Ground-space overlaps and the gap of a qubit chain with a matrix-product ground state

On an infinite chain with the states |0⟩, |1⟩, Ω has amplitudes ⋯A(s₁)A(s₂)⋯, where
A(0) = [[1,−2], [−3,−1]]
A(1) = [[0,2], [1,2]]
In H = Σhᵢ, each h projects 3 adjacent sites on the kernel of their density matrix in Ω. Bound the bulk gap Δ.

All bounds are rounded outwards (lower ones down, upper ones up). Percentages come from the printed bounds.

The entries of A(s₁)A(s₂)A(s₃) give the 3-site states that occur in Ω:
(1,1): 7|000⟩ + 4|010⟩ − 2|011⟩ − 2|101⟩ − 10|110⟩ + 4|111⟩
(1,2): −14|000⟩ + 14|001⟩ + 6|010⟩ − 8|011⟩ + 14|100⟩ − 16|101⟩ − 8|110⟩ + 12|111⟩
(2,1): −21|000⟩ + 7|001⟩ + 23|010⟩ − 8|011⟩ + 7|100⟩ − 4|101⟩ − 16|110⟩ + 6|111⟩
(2,2): −7|000⟩ + 14|001⟩ + 10|010⟩ − 18|011⟩ + 14|100⟩ − 18|101⟩ − 10|110⟩ + 16|111⟩
They span 4 of 8 dimensions. Products of length 2 span all 2×2 matrices and 3 sites have exactly 4 zero-energy states. So on any longer stretch those differ only by their end indices, and Ω is the infinite chain's only one.

Lower bounds. Let εₘ be the least nonzero level of m consecutive terms with open ends. Terms more than 2 apart commute, so their products are ≥ 0, and ‖h‖ ≤ 1. Squaring the block and adding its translates, as Knabe did, then gives Δ ≥ (mεₘ − 2²)/(m − 2), which no length below makes positive. A semidefinite program also looks for a γ for which H² − γH splits into positive m-term pieces and positive distant products, so Δ ≥ γ.
m | largest matrix | εₘ ≥ | unknowns in the program | γ | seconds
3 | 32 | 0.2320 | 78 | fails (≈ −0.27) | 0.03
4 | 64 | 0.1426 | 406 | fails (≈ −0.13) | 0.1
5 | 128 | 0.0849 | 1830 | fails (≈ −0.049) | 2
6 | 256 | 0.0581 | 7750 | fails (≈ −0.0092) | 88
7 | 512 | 0.0447 | – | not run | 0.2
8 | 1024 | 0.0373 | – | not run | 1

The transfer map E(X) = ΣA(s)XA(s)ᵀ is [[1,−2,−2,8], [−3,−1,8,6], [−3,8,−1,6], [10,5,5,5]] on X₁₁,X₁₂,X₂₁,X₂₂. From (x + 9)(x − 15)(x² + 2x − 75) = 0 its top eigenvalue is λ = 15, with left eigenvector L = [[1,1], [1,2]] and right R = [[2,3], [3,5]]. The next in modulus is −9.72, so the correlation length is 2.30.

Inner products of n-site ground states are entries of Eⁿ:
E²: [[93,24,24,24], [36,101,20,48], [36,20,101,48], [30,40,40,165]]
E³: [[189,102,102,1152], [153,227,956,1254], [153,956,227,1254], [1440,1045,1045,1545]]
E⁴: [[11097,6096,6096,8496], [9144,13385,6824,14592], [9144,6824,13385,14592], [10620,12160,12160,31785]]
They fix δ = ‖G_XY G_YZ − G_XYZ‖, where G projects on the zero-energy states of adjacent stretches X, Y, Z. Following Fannes, Nachtergaele and Werner, cover the chain by blocks XY of m terms, s = |X| = |Z| sites apart. Each is at least εₘ(1 − G), and those projectors add up to an operator with gap at least 1 − 2δ. Averaging over the s placements gives Δ ≥ (s/m)εₘ(1 − 2δ):
3+2+3 sites: δ ≤ 0.864, no bound
3+3+3 sites: δ ≤ 0.823, no bound
4+3+4 sites: δ ≤ 0.809, no bound
4+4+4 sites: δ ≤ 0.65, no bound
5+4+5 sites: δ ≤ 0.566, no bound
5+5+5 sites: δ ≤ 0.45, Δ ≥ (5/8)·0.0373·0.1 ≥ 0.00233
Nachtergaele's martingale method instead sorts an excitation by the leftmost site Z at which it leaves the ground space. If YZ has n sites and m terms, X is infinite and δ√n < 1, then Δ ≥ εₘ(1 − δ√n)²/m:
∞+4+1 sites: δ ≤ 0.454, δ√5 ≤ 1.016, no bound
∞+5+1 sites: δ ≤ 0.364, δ√6 ≤ 0.892, Δ ≥ 0.1426·0.108²/4 ≥ 0.000415
∞+6+1 sites: δ ≤ 0.275, δ√7 ≤ 0.728, Δ ≥ 0.0849·0.272²/5 ≥ 0.00125
∞+7+1 sites: δ ≤ 0.213, δ√8 ≤ 0.603, Δ ≥ 0.0581·0.397²/6 ≥ 0.00152
∞+8+1 sites: δ ≤ 0.153, δ√9 ≤ 0.459, Δ ≥ 0.0447·0.541²/7 ≥ 0.00186
∞+9+1 sites: δ ≤ 0.112, δ√10 ≤ 0.355, Δ ≥ 0.0373·0.645²/8 ≥ 0.00193

One site has density matrix [[65,−67], [−67,70]]/135. A single mode Σₓe^(ikx)(Oₓ − ⟨O⟩)Ω is orthogonal to Ω, so Δ is at most its energy f/S, where f and S are the Fourier sums over all x of ⟨O₀†HOₓ⟩ and of the connected Cₓ = ⟨O₀†Oₓ⟩. Cₓ and S come from unrounded values. Leaving out each O that repeats a bound:
O | ⟨O⟩ | C₀, C₁, C₂ | f | k | S | Δ ≤
|0⟩⟨0| | 13/27 | 182/729, −0.0140, 0.00913 | 0.192 + 0.0657 cos k − 0.0777 cos 2k | π | 0.330 | 0.148
|0⟩⟨1| | −67/135 | 0.272, 49/3645, −0.00684 | 0.23969 + 0.083075 cos k − 0.10291 cos 2k | π | 254/1215 | 0.257
|1⟩⟨0| | −67/135 | 0.235, 49/3645, −0.00684 | 0.199 + 0.0966 cos k − 0.0720 cos 2k | π | 209/1215 | 0.177
Optimizing a plane wave of one tensor that replaces the A's on 1, 2, 3, 4, 5, 6 sites (4, 8, 16, 32, 64, 128 parameters, 0.1 s) gives Δ ≤ 0.0544, 0.0543, 0.0529, 0.0528, 0.0524, 0.0523 at k = π.

So 0.00233 ≤ Δ ≤ 0.0523, a width of 96% of the upper bound. Overlapping blocks reach 4.5% of the upper bound, and the martingale method 3.7%.